Building a superpotential for a sum of two powers, one function at a time

In the continuum in three dimensions, H = −∇² + V(r) (ħ = 1, mass ½), with V(r) = r⁴ + 4√r. Bound the lowest level E with ℓ = 0 and with ℓ = 1 by factorizing H. Errors are relative to the kinetic energy.

Bounds are rounded outwards (lower ones down, upper ones up). Errors come from the printed numbers, unless stated otherwise.

For ℓ = 0 and any φ(r), let A = d/dr − 1/r + φ. On reduced radial functions H = A†A + L, where L = V + φ′ + 2φ/r − φ², so E ≥ inf L (Barta), as A†A ≥ 0. If the solution of Au = 0 has a finite norm and energy, it gives the upper bound ⟨L⟩. Maximizing inf L is a convex problem. Of 36 candidate terms, each step adds the one that does best and can be rounded and proved in interval arithmetic, with near ties going to the shorter formula. A few of the others, picked by rank, are compared with it, using unrounded and uncertified optima. The tables give each step's bounds, L at a few radii, and the time to round and prove the lower bound. Errors are measured from the middle of the node count's interval.

1. Alone, r/√(4 + r²) leaves an error of 33%. Using r/(4 + r²) instead would make it about the same, and using r e^(−0.5r) instead would make it 1.1 times as large. With φ = 4.4r/√(4 + r²), L = 4√r + r⁴ + 13.2/√(4 + r²) − 19.36r²/(4 + r²) − 4.4r²/(4 + r²)^(3/2) ≥ 6.47, tightest at r ≈ 1.2. Here u = r exp(−4.4√(4 + r²)).
2. Adding e^(−5r) removes 46% of the error. That gain would be 101% as large with r e^(−25r²) (a longer formula, which leaves nearly the same error), 95% with r^(1/4) and 1.2% with r. With φ = 3.6r/√(4 + r²) + 0.04e^(−5r), L = 4√r + r⁴ + 10.8/√(4 + r²) − 12.96r²/(4 + r²) − 3.6r²/(4 + r²)^(3/2) + 0.08e^(−5r)/r − 0.2e^(−5r) − 0.288r e^(−5r)/√(4 + r²) − 0.0016e^(−10r) ≥ 6.9, tightest at r ≈ 0.95. Here u = r exp(0.008e^(−5r) − 3.6√(4 + r²)).
3. Adding r e^(−0.25r²) removes 67% of the error. That gain would be 94% as large with r, 28% with r^(1/4) and under 1% with 1/r. With φ = 8r/√(4 + r²) + 0.4e^(−5r) − 2.25r e^(−0.25r²), φ′ = 32/(4 + r²)^(3/2) − 2e^(−5r) + 1.125(r² − 2)e^(−0.25r²) and L ≥ 7.24, tightest at r ≈ 0.32 and 1.1.
4. Adding r e^(−r) removes 94% of the error. That gain would be 99% as large with r^(3/2). With φ = 10.14r/√(4 + r²) + 0.04e^(−5r) − 3.881r e^(−0.25r²) + 0.9r e^(−r), φ′ = 40.56/(4 + r²)^(3/2) − 0.2e^(−5r) + 1.9405(r² − 2)e^(−0.25r²) + 0.9(1 − r)e^(−r) and L ≥ 7.397, tightest at r ≈ 0.23, 0.74 and 1.4.
5. Adding r² removes 64% of the error. That gain would be 70% as large with r e^(−0.5r). With φ = 2r/√(4 + r²) + 0.05e^(−5r) − 0.73r e^(−0.25r²) + 1.8335r e^(−r) + 0.8473r², φ′ = 8/(4 + r²)^(3/2) − 0.25e^(−5r) + 0.365(r² − 2)e^(−0.25r²) + 1.8335(1 − r)e^(−r) + 1.6946r and L ≥ 7.404, tightest at r ≈ 0.30, 0.85 and 1.5.

A validated node count gives 7.40790444 < E < 7.40790445, with a kinetic energy near 2.87.
step | lower | error | upper | error | L(0.1) | L(0.46) | L(0.8) | L(1.2) | L(2) | time
1 | 6.47 | 33% | 7.479 | 2.5% | 7.80 | 8.11 | 7.16 | 6.49 | 15.87 | 10 ms
2 | 6.9 | 18% | 7.75 | 12% | 6.98 | 7.27 | 6.98 | 7.25 | 18.36 | 40 ms
3 | 7.24 | 5.9% | 7.4172 | 0.32% | 9.98 | 7.33 | 7.37 | 7.27 | 11.89 | 50 ms
4 | 7.397 | 0.38% | 7.40820 | 0.010% | 7.524 | 7.405 | 7.398 | 7.403 | 8.536 | 90 ms
5 | 7.404 | 0.14% | 7.4079124 | 0.00028% | 7.629 | 7.4076 | 7.4041 | 7.4069 | 7.5004 | 0.1 s

Refitting without one term multiplies the final unrounded error by 8.9 (r/√(4 + r²)), 25 (e^(−5r)), 4.4 (r e^(−0.25r²)), 4.7 (r e^(−r)) and 2.7 (r²). At step 5 the dual optimum (uncertified), the lowest-energy distribution that these terms can't rule out, puts probabilities 0.193, 0.713 and 0.094 at r ≈ 0.277, 0.866 and 1.58. Its ⟨r⟩ ≈ 0.819 and ⟨V⟩ ≈ 4.52 compare with the true 0.820 and 4.53.

For ℓ = 1, L = V + φ′ + 4φ/r − φ².

1. Alone, r/√(25 + r²) leaves an error of 15%. Using r/(25 + r²) instead would make it about the same, and using r e^(−0.04r²) instead would make it about the same. With φ = 10.5r/√(25 + r²), L = 4√r + r⁴ + 52.5/√(25 + r²) − 110.25r²/(25 + r²) − 10.5r²/(25 + r²)^(3/2) ≥ 10.46, tightest at r ≈ 0 and 1.3. Here u = r² exp(−10.5√(25 + r²)).
2. Adding 1/r removes 26% of the error. That gain would be about as large with r e^(−25r²). With φ = 9.5r/√(25 + r²) + 0.0003/r, L = 0.00089991/r² + 4√r + r⁴ + 47.4943/√(25 + r²) − 90.25r²/(25 + r²) − 9.5r²/(25 + r²)^(3/2) ≥ 10.66, tightest at r ≈ 0.062 and 1.2. Here u = r^(1.9997) exp(−9.5√(25 + r²)).
3. Adding r removes 96% of the error. That gain would be 99.6% as large with r e^(−0.04r²). With φ = −54r/√(25 + r²) + 0.05/r + 12.4555r, L = 0.1475/r² + 61.03195 + 4√r − 155.13948025r² + r⁴ − 264.6/√(25 + r²) + 1345.194r²/√(25 + r²) − 2916r²/(25 + r²) + 54r²/(25 + r²)^(3/2) ≥ 11.196, tightest at r ≈ 0.64 and 1.4.

A validated node count gives 11.219927 < E < 11.219928, with a kinetic energy near 5.11.
step | lower | error | upper | error | L(0.3) | L(0.72) | L(1) | L(1.4) | L(2) | time
1 | 10.46 | 15% | 11.271 | 1.0% | 12.28 | 11.77 | 10.98 | 10.52 | 15.93 | 20 ms
2 | 10.66 | 11% | 11.38 | 3.1% | 11.36 | 11.19 | 10.77 | 11.03 | 17.78 | 40 ms
3 | 11.196 | 0.47% | 11.22019 | 0.0051% | 11.831 | 11.200 | 11.215 | 11.197 | 11.394 | 60 ms

At step 3 the dual optimum (uncertified), the lowest-energy distribution that these terms can't rule out, puts probabilities 0.49 and 0.51 at r ≈ 0.68 and 1.4. Its ⟨r⟩ ≈ 1.05 and ⟨V⟩ ≈ 6.09 compare with the true 1.06 and 6.11.

These factorizations alone put the excitation energy between 3.788 and 3.817.